28 strictly correlated electrons in a Gaussian dot

In the continuous plane, 28 electrons have a density ρ ∝ exp(−r²). Pairs at distance d repel with w = 1/d. V is the least mean repulsion of any plan, a joint distribution of the 28 positions with density ρ.

Bounds on V are rounded outwards (lower ones down, upper ones up), and percentages come from the printed numbers unless stated otherwise.

A first bound uses only ∫r²ρ = 28·1 = 28. As Σ_{i<j} d² = 28Σ|r_i|² − |Σr_i|², the mean d² of the 378 pairs is at most (2/27)·28 ≈ 2.07, and since w is falling and convex in d², V is at least 378 times w at that d²: V ≥ 262.

Upper bounds. The mean number N(r) within r is 1, 2, … at r = 0.191, 0.272, 0.337, 0.393, 0.444, 0.491, 0.536, 0.580, 0.623, 0.665, 0.706, 0.748, 0.790, 0.833, 0.876, 0.920, 0.967, 1.01, 1.07, 1.12, 1.18, 1.24, 1.31, 1.39, 1.49, 1.62, 1.83. Cut ρ into 2800 thin annuli of equal weight, deal them into 100 equally likely configurations, optimize each one's angles and rotate it at random. Placing electrons at N(r) = t, 1 + t, 2 + t, … for 0 < t < 1 gives V ≤ 383.53, the zigzag t, 2 − t, 2 + t, 4 − t, 4 + t, … gives 383.30, and annealing the deal gives 382.90 (24 s).

Lower bounds. Suppose w ≥ g = u(r) + u(r′) + Σ_{l≤L} K_l(r, r′) cos lθ at all radii and mutual angles θ, where each kernel K_l is positive semidefinite. Summed over all pairs and self-pairs, its term is a sum of squared multipole moments, which average at least those of ρ (zero for l > 0). So V ≥ 27∫ρu + ½∬ρρK₀ − ½Σ∫ρK_l(r, r). A semidefinite program finds g in 22 radial splines, and interval arithmetic checks it everywhere, lowering it slightly where needed. Gaps to the best plan are relative to its repulsion:
L | unknowns | V ≥ | gap | time | g at r = r′ = 0.83
0 | 253 | 249.73 | 35% | 7 s | 0.602
1 | 506 | 323.78 | 15% | 9 s | 0.851 + 0.392 cos θ
2 | 759 | 354.06 | 7.5% | 10 s | 1.001 + 0.616 cos θ + 0.218 cos 2θ
3 | 1012 | 368.42 | 3.8% | 11 s | 1.103 + 0.767 cos θ + 0.341 cos 2θ + 0.129 cos 3θ
4 | 1265 | 375.66 | 1.9% | 13 s | 1.179 + 0.885 cos θ + 0.444 cos 2θ + 0.214 cos 3θ + 0.079 cos 4θ
6 | 1771 | 381.22 | 0.44% | 20 s | 1.273 + 1.038 cos θ + 0.569 cos 2θ + 0.320 cos 3θ + 0.171 cos 4θ + 0.080 cos 5θ + 0.027 cos 6θ
8 | 2277 | 382.45 | 0.12% | 29 s | 1.323 + 1.126 cos θ + 0.645 cos 2θ + 0.385 cos 3θ + 0.226 cos 4θ + 0.125 cos 5θ + 0.063 cos 6θ + 0.027 cos 7θ + 0.009 cos 8θ
12 | 3289 | 382.58 | 0.084% | 57 s | 1.338 + 1.152 cos θ + 0.669 cos 2θ + 0.406 cos 3θ + 0.244 cos 4θ + 0.141 cos 5θ + 0.076 cos 6θ + 0.037 cos 7θ + 0.016 cos 8θ + 0.005 cos 9θ + 0.001 cos 10θ
Terms of g under 0.0005 in size are left out.

So 382.58 ≤ V ≤ 382.90. What follows is uncertified. In the best plan, multipole fluctuations account for 3% of the unrounded gap (l = 0), 3% (l = 1), 4% (l = 2), 2% (l = 3), 4% (l = 4), 2% (l = 5) and 3% (l = 6). The rest is any other l, w − g on the plan's pairs, and discretization.

The bound's derivative approximates the Kantorovich potential v = δV/δρ; a trap −v would balance the repulsion. The last three columns are averages over the best plan, for an electron at r and for the count within r:
r | N(r) | ρ | v − v(2.2) | r² × outward force | distance to nearest neighbour | count's variance
0.085 | 0.20 | 8.8 | 28.0 | 0.03 | 0.35 | 0.2
0.15 | 0.62 | 8.7 | 27.7 | 0.14 | 0.35 | 0.2
0.37 | 3.58 | 7.8 | 25.5 | 1.81 | 0.37 | 0.2
0.52 | 6.63 | 6.8 | 23.1 | 4.62 | 0.37 | 0.3
0.65 | 9.65 | 5.8 | 20.8 | 8.02 | 0.39 | 1.1
0.77 | 12.52 | 4.9 | 18.4 | 11.81 | 0.40 | 1.0
0.9 | 15.54 | 4.0 | 15.9 | 15.93 | 0.45 | 0.9
1 | 17.70 | 3.3 | 13.9 | 18.91 | 0.48 | 1.8
1.2 | 21.37 | 2.1 | 10.4 | 23.96 | 0.56 | 1.1
1.4 | 24.06 | 1.3 | 7.34 | 26.68 | 0.65 | 0.6
2 | 27.49 | 0.16 | 1.31 | 28.69 | 1.0 | 0.3
2.2 | 27.78 | 0.070 | 0 | 28.72 | 1.2 | 0.2

How closely the rounded series for g follow w at r = r′ = 0.83 (rounded and not yet lowered, they can slightly exceed it):
θ | w | L = 1 | L = 2 | L = 4 | L = 12
15° | 4.615 | 1.230 | 1.785 | 2.609 | 3.454
30° | 2.328 | 1.190 | 1.643 | 2.128 | 2.311
45° | 1.574 | 1.128 | 1.437 | 1.574 | 1.567
60° | 1.205 | 1.047 | 1.200 | 1.146 | 1.203
75° | 0.990 | 0.952 | 0.972 | 0.912 | 0.989
90° | 0.852 | 0.851 | 0.783 | 0.814 | 0.852
105° | 0.759 | 0.750 | 0.653 | 0.756 | 0.758
120° | 0.696 | 0.655 | 0.584 | 0.689 | 0.695
150° | 0.624 | 0.512 | 0.577 | 0.595 | 0.623
180° | 0.602 | 0.459 | 0.603 | 0.603 | 0.603

Each program's dual is a relaxed pair distribution. In any plan 28 + 2⟨Σ_{i<j} cos lθ⟩ is a mean square, but these distributions need to keep it nonnegative only for l ≤ L:
l | L = 1 | L = 2 | L = 4 | L = 12 | plan
1 | 0.2 | 0.1 | 0.3 | 0.1 | 0.1
2 | −719 | 1.5 | 0.7 | 1.2 | 1.4
3 | 107 | −696 | 2.5 | 2.6 | 1.5
4 | 755 | 131 | 5 | 0.6 | 2.4
5 | −100 | 81 | −610 | 10 | 12
6 | −667 | 698 | 158 | 11 | 7